A spin glass with local fields on the Shastry–Sutherland lattice, repeating every 16 sites

The infinite Shastry–Sutherland lattice has sites (1,−2), (−2,−1), (2,1), (−1,2), repeated with periods (6,0) and (0,6), with metric R² = x² + y². Spins σ = ±1 have H = −Σ J σσ′ − Σ η σ, with bonds on the pairs at R² = 8 and those at 10. The couplings have periods (12,0) and (0,12). A cell's sites are a (1,−2), b (7,−2), c (−2,−1), d (4,−1), e (2,1), f (8,1), g (−1,2), h (5,2), i (1,4), j (7,4), k (−2,5), l (4,5), m (2,7), n (8,7), o (−1,8), p (5,8). Two letters name a bond, which may cross into the next cell. Unless listed, J = 1 and η = 0.

Sample 1: J = −1 on ac, bn, cg, jl, ko, no; η = −1 on l; η = 1 on b; η = −2 on g, k, m; η = 2 on f, p.
Sample 2: J = −1 on cf, cg, de, eh, gi; η = 1 on b; η = 2 on j, o.
Sample 3: J = −1 on ad, am, co, dp, ik, ko; η = −1 on d, f, o; η = 1 on b; η = −2 on p; η = 2 on k.
Sample 4: J = −1 on co, mp; η = −1 on l; η = 1 on m; η = −2 on p; η = 2 on j.

Bound each sample's ground-state energy per cell, E₀, over all configurations of the infinite lattice.

Per cell, E = −S + 2W, where S is the sum of the strengths |J| and |η|, and W is that sum over the broken (positive) terms. A loop with a negative product of J, or a path [a…b] with a negative product of J and its two end fields, must break one of these terms. If such loops and paths are weighted so that those through each term add to at most its strength, their total weight is at most W. Those tried here repeat no letter, paths have at most 6 terms, and loops must close in the infinite lattice.

Sample 1 has S = 52. Its shortest candidates have 3 terms ([fg], [lp], [mp], aco, bnp, cfg, hjl), and the best weights give W ≥ 6. Breaking ac, bn, fg, hj, lp, mp in every cell would pay for these, but gives fhlj no break. Allowing up to 4, 5 terms (25, 90 candidates) gives 8, 10.
The certificate puts weight 1 on aco, bnp, cfg, hjl, [lp], [mp], ikom, [fjk], [bdam], [fheg]. So E₀ ≥ −52 + 2·10 = −32.
Setting σ = +1 only on b, c, f, o breaks ao, bd, bp, fg, fh, fj, jl, mo, p (a single letter is a field), so W = 10 and E₀ = −32. The shortest loops and paths proved 60% of W. A ground state can break terms with spare strength only at zero density, and here these are ae, bc, bf, de, dh, dp, ei, gi, gk, il, jn, kn, lm, no, g, k.

Sample 2 has S = 45. Its shortest candidates have 3 terms (ade, bcf, egi, gik), and the best weights give W ≥ 3. Breaking ad, bc, gi in every cell would pay for these, but gives acge no break. Allowing up to 4, 5 terms (8, 21 candidates) gives 4, 5.
The certificate puts weight 1 on ade, gik, bcgf, ehli, [jfco]. So E₀ ≥ −45 + 2·5 = −35.
Setting σ = +1 on the whole cell breaks cf, cg, de, eh, gi, so W = 5 and E₀ = −35. The shortest loops and paths proved 60% of W.

Sample 3 has S = 48. Its shortest candidates have 3 terms ([bd], [bf], [bp], [dp], aco, ade, amo, bdp, gik, kno), and the best weights give W ≥ 6. Breaking ad, ao, dp, gi, kn, b in every cell would pay for these, but gives bcon no break. Allowing up to 4 terms (25 candidates) gives 8.
The certificate puts weight 1 on amo, ade, gik, bcon, [fjk], [knp]; 1/2 on bdp, [bp], [bd], [dp]. So E₀ ≥ −48 + 2·8 = −32.
Setting σ = +1 only on k breaks ad, am, co, dp, gk, jk, kn, b, so W = 8 and E₀ = −32. The shortest loops and paths proved 75% of W. Strength is spare on ac, bf, cf, cg, dh, eg, eh, ei, fg, fh, hj, hl, il, im, jl, jn, ko, lm, lp, mp, o.

Sample 4 has S = 46. Its shortest candidates have 3 terms ([jl], [lm], aco, lmp), and the best weights give W ≥ 3. Breaking ac, jl, lm in every cell would pay for these, but gives adpm no break. Allowing up to 4 terms (14 candidates) gives 5.
The certificate puts weight 1 on aco, [lm], adpm, [jnp], [jlp]. So E₀ ≥ −46 + 2·5 = −36.
Setting σ = +1 on the whole cell breaks co, mp, l, p, so W = 5 and E₀ = −36. The shortest loops and paths proved 60% of W.

All this took 0.2 s, with the cell's loops and paths already listed.